Moment bounds for a ligand-centred triangle of ions of spin 1, 1/2 and 1/2

The cluster has six orbitals and eight electrons, with model parameters in eV:
- ion A: orbitals d₁ and d₂ at ε = −1.8; U = 4, J = 0.6
- ions B and C: orbital d₁ at ε = 1; U = 4
- ligand L: orbitals x and y at ε = −6; U = 4, J = 1.2
Each atom has Σ εᵢnᵢ + U Σ nᵢ↑nᵢ↓, plus Kanamori's (U − 5J/2)nᵢnⱼ − 2J Sᵢ·Sⱼ + J(c†ᵢ↑c†ᵢ↓cⱼ↓cⱼ↑ + h.c.) for each pair of its orbitals. The hopping −t Σσ (c†ᵢσ cⱼσ + h.c.) has t = 1.2 for A(d₁)–L(x); t = −0.6 for B(d₁)–L(x) and C(d₁)–L(x); t = 1.04 for B(d₁)–L(y); t = −1.04 for C(d₁)–L(y).

E(S) is this finite model's lowest energy with total spin S, measured from −11.4 eV, the rounded minimum without hopping. Do high-degree operators on single atoms or bilinears between atoms give the better lower bound?

Bounds are rounded outwards (lower ones down, upper ones up). Gaps and percentages come from the printed numbers, and those marked ≤ are rounded up.

Writing n(s) for n electrons with spin s, the interacting atoms have these lowest energies at and near their fillings:
- A: 1(1/2) at −1.8; 2(0) at −0.2; 2(1) at −1.4; 3(1/2) at 3.6
- B and C: 0(0) at 0; 1(1/2) at 1; 2(0) at 6
- L: 2(0) at −9.2; 2(1) at −11.6; 3(1/2) at −12; 4(0) at −12

Without hopping, a lowest state has 2(1) on A, 1(1/2) on B, 1(1/2) on C and 4(0) on L, at −1.4 + 1 + 1 − 12. With it, numerical eigenvectors give E(0) ≤ −0.83366, E(1) ≤ −0.83546 and E(2) ≤ −0.79871. For certified lower bounds we minimize ⟨H⟩ over symmetric moments that make ⟨X†Y⟩ positive semidefinite for X and Y in one list for the whole cluster, in a state annihilated by Σnᵢ − 8, by the total Sᶻ − S and S⁺, and by operators that lead to an impossible sector. The list always has 1, c, c† and the bilinears within each atom.

One route adds the bilinears between atoms, which gives the D, Q and G conditions. The other makes each interacting atom's density matrix positive, and adds the spin-½ parts of its cubic operators c†cc and quintic ones c†c†ccc, with adjoints, in which just one orbital, a hopping one, appears an odd number of times. For example, with A's orbitals numbered in order, the commutator of c₁↑ with that atom's energy is −1.8c₁↑ + 4n₁↓c₁↑ + 2.2n₂↑c₁↑ + 2.8n₂↓c₁↑ − 0.6S⁻₂c₁↓ + 0.6c†₁↓c₂↓c₂↑. Spin dressing adds Sᶻc↑ + S⁻c↓, with an ion's spin and another atom's hopping electron.

constraints | moments for each S | seconds | E(0) ≥ | E(1) ≥ | E(2) ≥ | gap/|E(1)|
atomic density matrices | 88, 176, 176 | 0.3 | −1.297 | −1.195 | −0.8006 | 43%
those + cubic | 193, 386, 386 | 1.0 | −0.9097 | −0.8983 | −0.79876 | 7.5%
those + cubic + quintic | 353, 706, 706 | 3.5 | −0.9096 | −0.8975 | −0.79872 | 7.4%
DQG | 237, 578, 578 | 1.3 | −0.8360 | −0.83555 | −0.79872 | ≤0.02%
DQG + atomic density matrices | 244, 590, 590 | 3.2 | −0.8359 | −0.83555 | −0.79872 | ≤0.02%
both routes | 461, 1024, 1024 | 16 | −0.8353 | −0.83554 | −0.79872 | ≤0.01%
both + spin dressing | 713, 1575, 1575 | 50 | −0.83431 | −0.83554 | −0.79872 | ≤0.01%

For the triplet, which hopping takes down to −0.835 eV, DQG ends within 0.09 meV, while the atomic route leaves 62.04 meV. The trial states put the singlet 1.8 meV above the triplet, and the table proves at least 1.15 meV. These are some uncertified optimal moments for S = 1, each rounded on its own, where a hop is Σσ (c†c + h.c.).

mean of | first row | with cubic | DQG | last row | trial state, symmetrized
electrons in A(d₁) | 1.000 | 1.067 | 1.050 | 1.050 | 1.050
electrons in A(d₂) | 1.216 | 1.000 | 1.000 | 1.000 | 1.000
electrons in B(d₁) | 1.000 | 1.056 | 1.050 | 1.050 | 1.050
electrons in C(d₁) | 1.000 | 1.056 | 1.050 | 1.050 | 1.050
electrons in L(x) | 1.905 | 1.914 | 1.933 | 1.933 | 1.933
electrons in L(y) | 1.879 | 1.907 | 1.917 | 1.917 | 1.917
spin squared on A | 1.730 | 1.906 | 1.937 | 1.937 | 1.937
spin squared on B | 0.750 | 0.703 | 0.708 | 0.708 | 0.708
spin squared on C | 0.750 | 0.703 | 0.708 | 0.708 | 0.708
hop A(d₁)–L(x) | 0.593 | 0.493 | 0.432 | 0.432 | 0.432
hop B(d₁)–L(x) | −0.248 | −0.244 | −0.179 | −0.179 | −0.179
hop B(d₁)–L(y) | 0.608 | 0.458 | 0.428 | 0.428 | 0.428
hop C(d₁)–L(x) | −0.248 | −0.244 | −0.179 | −0.179 | −0.179
spin product of A and B | −0.173 | −0.220 | 0.001 | 0.001 | 0.001

Scaling every hopping changes the comparison as follows, leaving out S = 2 (within 1 meV throughout).

S | factor | E(S) ≤ | with cubic | gap | DQG | gap
0 | 0.25 | −0.053895 | −0.05428 | 0.71% | −0.053908 | ≤0.03%
0 | 0.5 | −0.21394 | −0.2198 | 2.7% | −0.21412 | 0.084%
0 | 2 | −3.0935 | −3.703 | 20% | −3.1688 | 2.4%
0 | 4 | −12.4250 | −12.744 | 2.6% | −12.4455 | 0.16%
1 | 0.25 | −0.053901 | −0.05424 | 0.63% | −0.053903 | ≤0.01%
1 | 0.5 | −0.21404 | −0.2190 | 2.3% | −0.21405 | ≤0.01%
1 | 2 | −3.12371 | −3.516 | 13% | −3.12417 | 0.015%
1 | 4 | −10.19539 | −10.777 | 5.7% | −10.19561 | ≤0.01%